A renormalized lower bound for the Heisenberg chain in a field

Each site n ∈ ℤ has a spin ½, with Pauli matrices Xₙ, Yₙ, Zₙ, and

H = Σₙ [YₙYₙ₊₁ + ZₙZₙ₊₁ + XₙXₙ₊₁ − 2 Zₙ].

Bound the ground-state energy per site, e, by consistent marginals that a matrix-product tensor compresses.

Bounds are rounded outwards (lower ones down, upper ones up). Gaps come from the printed numbers.

Turning every second spin by π about z makes the summand −YₙYₙ₊₁ + ZₙZₙ₊₁ − XₙXₙ₊₁ − 2 Zₙ, and all below is in that frame. Take the matrix-product state with A(↑) = [[6, −3], [3, 2]] and A(↓) = [[−4, −3], [3, 1]]. On the entries 11, 12, 22 of a symmetric M, its transfer map M → ΣAMAᵀ is [[52, −12, 18], [6, −10, −9], [18, 18, 5]], with leading eigenvalue 57.88. Contracting with the left and right fixed points [[0.738, −0.031], [−0.031, 0.262]] and [[0.738, 0.031], [0.031, 0.262]] (shown rounded) gives ⟨YₙYₙ₊₁⟩ = 0.5326, ⟨ZₙZₙ₊₁⟩ = −0.3839, ⟨XₙXₙ₊₁⟩ = 0.5778 and ⟨Zₙ⟩ = 0.2391, so e ≤ −1.9725. Bond dimension χ = 48 gives e ≤ −2.0202. The best product state found has −1.5000, which puts the correlation energy at about 0.5202. Gaps to −2.0202, in brackets below, are fractions of that.

Minimizing the energy over density matrices of a window whose left and right marginals agree gives e ≥ −3.00001 on 2 sites (188%), −2.334 on 3 (60%), −2.136 on 4 (22%), −2.132 on 5 (21%), −2.082 on 6 (12%), −2.065 on 7 (8.6%) and −2.065 on 8 (8.6%), the last in 12 s.

Beyond six sites, keep only ω = (1⊗W⊗1)ρ(1⊗W⊗1)ᵀ, of side 4χ², where W sends the inner spins to the product of their matrices: ↑↑ → [[27, −24], [24, −5]], ↑↓ → [[−33, −21], [−6, −7]], ↓↑ → [[−33, 6], [21, −7]], ↓↓ → [[7, 9], [−9, −8]], and so on. If R and L multiply in one more spin's matrix on the right and on the left, the next length's ω′ ⪰ 0 has tr_right ω′ = (1⊗R)ω(1⊗R)ᵀ and tr_left ω′ = (L⊗1)ω(L⊗1)ᵀ. The state is also averaged over the rotation by π about z, which the six-site ρ must respect. The true state meets all these conditions whatever the tensor, so each entry below is a lower bound on e. A column ends when it stalls, closes the gap or reaches a preset length.

sites | side of ρ | the tensor above | a χ = 3 tensor with energy −2.003 | a χ = 4 tensor with energy −2.0147
8 | 256 | −2.065 (8.6%), 0.1 s | −2.065 (8.6%), 0.3 s | −2.065 (8.6%), 2 s
12 | 4096 | −2.047 (5.2%), 0.3 s | −2.037 (3.2%), 1 s | −2.036 (3.0%), 11 s
16 | 65536 | −2.046 (5.0%), 0.3 s | −2.033 (2.5%), 2 s | −2.031 (2.1%), 22 s
24 | 2²⁴ | −2.045 (4.8%), 0.4 s | −2.0293 (1.7%), 3 s | −2.0257 (1.1%), 39 s
32 | 2³² | not run | −2.0289 (1.7%), 6 s | not run

Compression leaves a gap of 0.0055 at best in this table, 8.1 times smaller than the 0.0448 of eight full sites. A random χ = 2 tensor gives −2.057 (7.1%) on 12 sites. Altogether −2.0257 ≤ e ≤ −2.0202. The lower bound comes from the table's entry for 24 sites and χ = 4, and the upper from the state with χ = 48, by separate certificates that are not printed.

uncertified mean, in the turned frame | optimum on 24 sites, χ = 4 | a trial state of large χ
YₙYₙ₊₁ | 0.5633 | 0.5603
ZₙZₙ₊₁ | −0.3776 | −0.3719
XₙXₙ₊₁ | 0.5639 | 0.5605
Zₙ | 0.2604 | 0.2638